A Peierls distortion of the extended Hubbard model on the zigzag ladder at n = 1

Spin-½ electrons move on an infinite one-dimensional lattice with sites A and B in each cell. Each cell's bonds, with the far end's cell offset in brackets, are of two types:
  α (first neighbours): A–B, B–A(1), with t = 1, V = −0.5
  β (second neighbours): A–A(1), B–B(1), with t = 0.3, V = −0.15
Each site has four bonds.

  H = Σ_bonds [−t T_ij + V q_i q_j] + Σ_sites (U/2) q_i²,

with T_ij = Σ_σ (c†_iσ c_jσ + h.c.) and q_i = n_i − 1. Here U = 6. There is n = 1 electron per site, and e is the ground-state energy per site. A static distortion multiplies t by 1 + u on A–B, and by 1 − u on B–A(1), at an elastic cost Ku² per site, with |u| ≤ 1. For which K does the minimum of Φ = e(u) + Ku² provably lie at u ≠ 0, and where?

Bounds on e, Φ and |u| are rounded outwards (lower ones down, upper ones up), and the limits on K down. Gaps come from the printed numbers.

Lower bounds come from Anderson's argument. In a symmetry-averaged state equivalent terms have equal means, so one cell of H − μ Σ q_i has the same mean as any cluster operator h with the same total coefficient for each type of term. That mean is at least the lowest level of h over all particle numbers. All sites are equivalent. At u ≠ 0 only the symmetries that keep the distortion count, so some types split. The coefficients are optimized on the sites A0 B0 A1 B1, and then on A0 B0 A1 B1 A2 B2 A3 B3, there with T_ij and S_i·S_j allowed on further pairs (S_i the spin at i), in 16 s a point. Sites are named by position, so B1 is site B of cell 1. Upper bounds are from matrix-product states of bond dimension up to 56. The gap between the two is given relative to the energy 0.3964 that the undistorted trial state gains over uncorrelated sites, filled at random so as to minimize just the on-site terms. These have energy 0.

At u = 0, with sites numbered from 1 as listed, the coefficients on four sites, at μ = 0.29, round to
  h = −0.99(T_12 + T_34)/2 − 1.01 T_23 − 0.6(T_13 + T_24)/2 + 0.38(q_1² + q_4²)/2 + 5.62(q_2² + q_3²)/2 − 0.4(q_1 q_2 + q_3 q_4)/2 − 0.6 q_2 q_3 − 0.3(q_1 q_3 + q_2 q_4)/2 + 0.27(q_1 + q_4)/2 − 0.85(q_2 + q_3)/2.
With 0, 1, 2, … electrons the lowest levels are about 5.28, 1.82, −0.85, −0.913, −0.917, −0.50, −0.07, 1.66, 4.12. The proved minimum gives e ≥ −0.9173/2 ≥ −0.4587. A separate certificate, not shown, has less rounded coefficients, and its own minimum over all particle numbers gives −0.4586.

At u = 0.5, the coefficients on four sites, at μ = 0, round to
  h = −1.5(T_12 + T_34)/2 − 0.5 T_23 − 0.6(T_13 + T_24)/2 + 0.92(q_1² + q_4²)/2 + 5.08(q_2² + q_3²)/2 − 0.5(q_1 q_2 + q_3 q_4)/2 − 0.5 q_2 q_3 − 0.3(q_1 q_3 + q_2 q_4)/2 + 0.01(q_1 + q_4)/2 − 0.01(q_2 + q_3)/2.
The levels are about 4.70, 2.12, −0.09, −0.73, −1.257, −0.58, 0.29, 2.47, 4.70. The proved minimum gives e ≥ −1.2569/2 ≥ −0.6285.

The table's other lower bounds, including all those on 8 sites, come from separate certificates that are not shown. Unless stated otherwise, what follows uses the better lower bound in each row.
u | lower bound, 4 sites | lower bound, 8 sites | upper bound | gap
0 | −0.4586 | −0.4053 | −0.3964 | 2.2%
0.1 | −0.4683 | −0.4221 | – | –
0.2 | −0.4937 | −0.4584 | −0.4574 | 0.25%
0.3 | −0.5309 | −0.5039 | −0.5032 | 0.18%
0.4 | −0.5765 | −0.5555 | −0.5551 | 0.10%
0.5 | −0.6285 | −0.6122 | −0.6119 | 0.076%
0.6 | −0.6857 | −0.6735 | −0.6732 | 0.076%
0.8 | −0.8141 | −0.8078 | −0.8074 | 0.10%
1 | −0.9596 | −0.9560 | – | –

The lattice distorts if some trial state has Φ below the lower bound at u = 0:
  u = 0.2: (−0.4053 + 0.4574)/0.2² proves it for K < 1.302
  u = 0.3: (−0.4053 + 0.5032)/0.3² proves it for K < 1.087
  u = 0.4: (−0.4053 + 0.5551)/0.4² proves it for K < 0.936
  u = 0.5: (−0.4053 + 0.6119)/0.5² proves it for K < 0.826
  u = 0.6: (−0.4053 + 0.6732)/0.6² proves it for K < 0.744
  u = 0.8: (−0.4053 + 0.8074)/0.8² proves it for K < 0.628
So u ≠ 0 for every K < 1.302. The bound from four sites would reach K < 0.613. If the trial energy at u = 0 were exact, the limit would be 1.525.

A symmetry reverses u, and e is concave in u since H is linear in it. So between grid points e lies above the chords of the lower bounds. At K = 1 the best trial state has Φ ≤ −0.4574 + 1 × 0.2² ≤ −0.4174.
range of u | slope of the chord | Φ is at least | verdict
0 to 0.1 | −0.168 | −0.4124 | excluded
0.1 to 0.2 | −0.363 | −0.4188 | possible
0.2 to 0.3 | −0.455 | −0.4192 | possible
0.3 to 0.4 | −0.516 | −0.4139 | excluded
0.4 to 0.5 | −0.567 | −0.3955 | excluded
0.5 to 0.6 | −0.613 | −0.3622 | excluded
0.6 to 0.8 | −0.6715 | −0.3135 | excluded
0.8 to 1 | −0.741 | −0.1678 | excluded
Solving for the crossings, and rounding outwards, leaves 0.14 ≤ |u| ≤ 0.27.

At K = 0.72, u = 0.4 gives Φ ≤ −0.4399, which leaves 0.31 ≤ |u| ≤ 0.42. At K = 2, u = 0 gives Φ ≤ −0.3964, which leaves |u| ≤ 0.15. At K = 7, u = 0 gives Φ ≤ −0.3964, which leaves |u| ≤ 0.05.